Lower bounds from spin-reflection positivity for [10]annulene in the Hubbard model

The molecule is C₁₀H₁₀, with the SMILES C1=CC=CC=CC=CC=C1. Its 10 carbons, numbered in that order, have one π orbital each, and the 10 bonds are 1–2–…–10 and 1–10. The Hamiltonian is H = −t Σ hᵢⱼ + U Σ nᵢ↑nᵢ↓, where hᵢⱼ = Σσ (c†ᵢσ cⱼσ + h.c.) hops along a bond. Here t = 1 and U = 6, so energies are in units of t.

E(M) is the lowest energy of this finite lattice model with 10 π electrons and Sᶻ = M, that is, with total spin at least M. We certify these energies and the spin gap.

Bounds are rounded outwards (lower ones down, upper ones up), unless marked ≈. Differences and percentages come from the printed numbers, and errors marked < are rounded up.

Atoms 1, 3, 5, 7 and 9 form one sublattice, against five in the other, and we start from half the difference, M = 0. Exchange particles and holes for the down spins, with a sign on one sublattice. A state becomes a 252×252 matrix W, indexed by the occupations a of five up electrons and b of five down holes. H acts as L(W) = TW + WT + D∘W, where T is the spinless hopping, ∘ multiplies entries, and D(a, b) = 30 − 6a·b. The cross term is minus a Gram matrix.

Replacing a Hermitian W by |W| can't raise that term and changes no other, so some lowest state has W₀ ⪰ 0 (Lieb). If W ≻ 0 and L(W) ⪰ eW, then E(0) tr(W₀W) = tr(W₀L(W)) ≥ e tr(W₀W). This matrix form of Barta's bound needs only 252×252 factorizations for 63,504 amplitudes. The Hückel levels are ±2, ±1.618 (twice) and ±0.618 (twice). W = 1 has L(W) = 2T, so the lowest five give e ≈ 2×(−6.472) = −12.944. The best determinant found gives −3.24098 and a converged Lanczos vector −4.25455. Errors below are measured from the latter, as shares of the correlation energy between the two, 1.01357.

The matrix exp(−βT) is a projected spin-density-wave state, and multiplying its entries by exp(−gD), a Gutzwiller factor, keeps it positive. With tr W² = 1 and δ = 10⁻⁷ added to the diagonal, the largest e and the Rayleigh quotient bracket E(0) (a dash is below −100):

β | g = 0 | g = 0.05 | g = 0.1 | g = 0.2 | g = 0.3
0.15 | [−8.2, −2.5] | [−9.3, −2.0] | [−10.1, −1.5] | [−11.3, −0.9] | [−12.0, −0.5]
0.3 | [−5.9, −3.50] | [−6.6, −3.2] | [−7.8, −2.7] | [−9.8, −1.7] | [−11.1, −1.0]
0.4 | [−17, −3.50] | [−5.3, −3.59] | [−6.7, −3.2] | [−9.0, −2.1] | [−10.6, −1.3]
0.7 | [−79, −2.1] | [−20, −3.50] | [−5.8, −3.91] | [−7.1, −3.1] | [−9.2, −2.0]
1.5 | [–, 1.0] | [−51, −1.6] | [−17, −3.27] | [−8.1, −3.89] | [−8.2, −2.9]
3 | [–, 2.0] | [−68, −0.7] | [−30, −2.4] | [−15, −3.58] | [−12.0, −2.9]

The best lower bound here, at β = 0.4 and g = 0.05, errs by 103%, and the best upper bound, at β = 0.7 and g = 0.1, by 34%. Lanczos vectors grown from W = 1 needn't be positive, so δ is tuned for their lower bounds.

steps | least eigenvalue of W | δ | E(0) ≥ | error | E(0) ≤ | error
4 | −0.01 | 0.1 | −6.84 | 255% | −3.609 | 64%
8 | −0.01 | 0.03 | −6.22 | 194% | −4.154 | 9.9%
12 | −9×10⁻⁴ | 0.01 | −6.34 | 206% | −4.243 | 1.1%
16 | 10⁻⁴ | 0.003 | −4.91 | 65% | −4.25366 | 0.088%
24 | 2×10⁻⁴ | 3×10⁻⁴ | −4.342 | 8.6% | −4.25455 | <0.0010%

After 65 Lanczos steps, W's eigenvalues begin 0.521, 0.409, 0.217, 0.188 and 0.188. With δ = 10⁻⁷ it proves −4.25458 ≤ E(0) ≤ −4.25455, in 0.4 s. Other sectors go the same way.

M | size of W | free electrons | E(M) ≥ | E(M) ≤ | E(M) − E(M − 1)
0 | 252 | −12.944 | −4.2546 | −4.2545 | –
1 | 210 | −11.708 | −3.9939 | −3.9938 | [0.2606, 0.2608]
2 | 120 | −10.472 | −3.3244 | −3.3243 | [0.6694, 0.6696]
3 | 45 | −7.236 | −2.3518 | −2.3517 | [0.9725, 0.9727]
4 | 10 | −4.000 | −1.2112 | −1.2111 | [1.1405, 1.1407]
5 | 1 | 0.000 | 0.0000 | 0.0000 | [1.2111, 1.2112]

So the ground state is a singlet, and the lowest state of higher spin is 0.2606 to 0.2608 above it, against 1.236 for free electrons.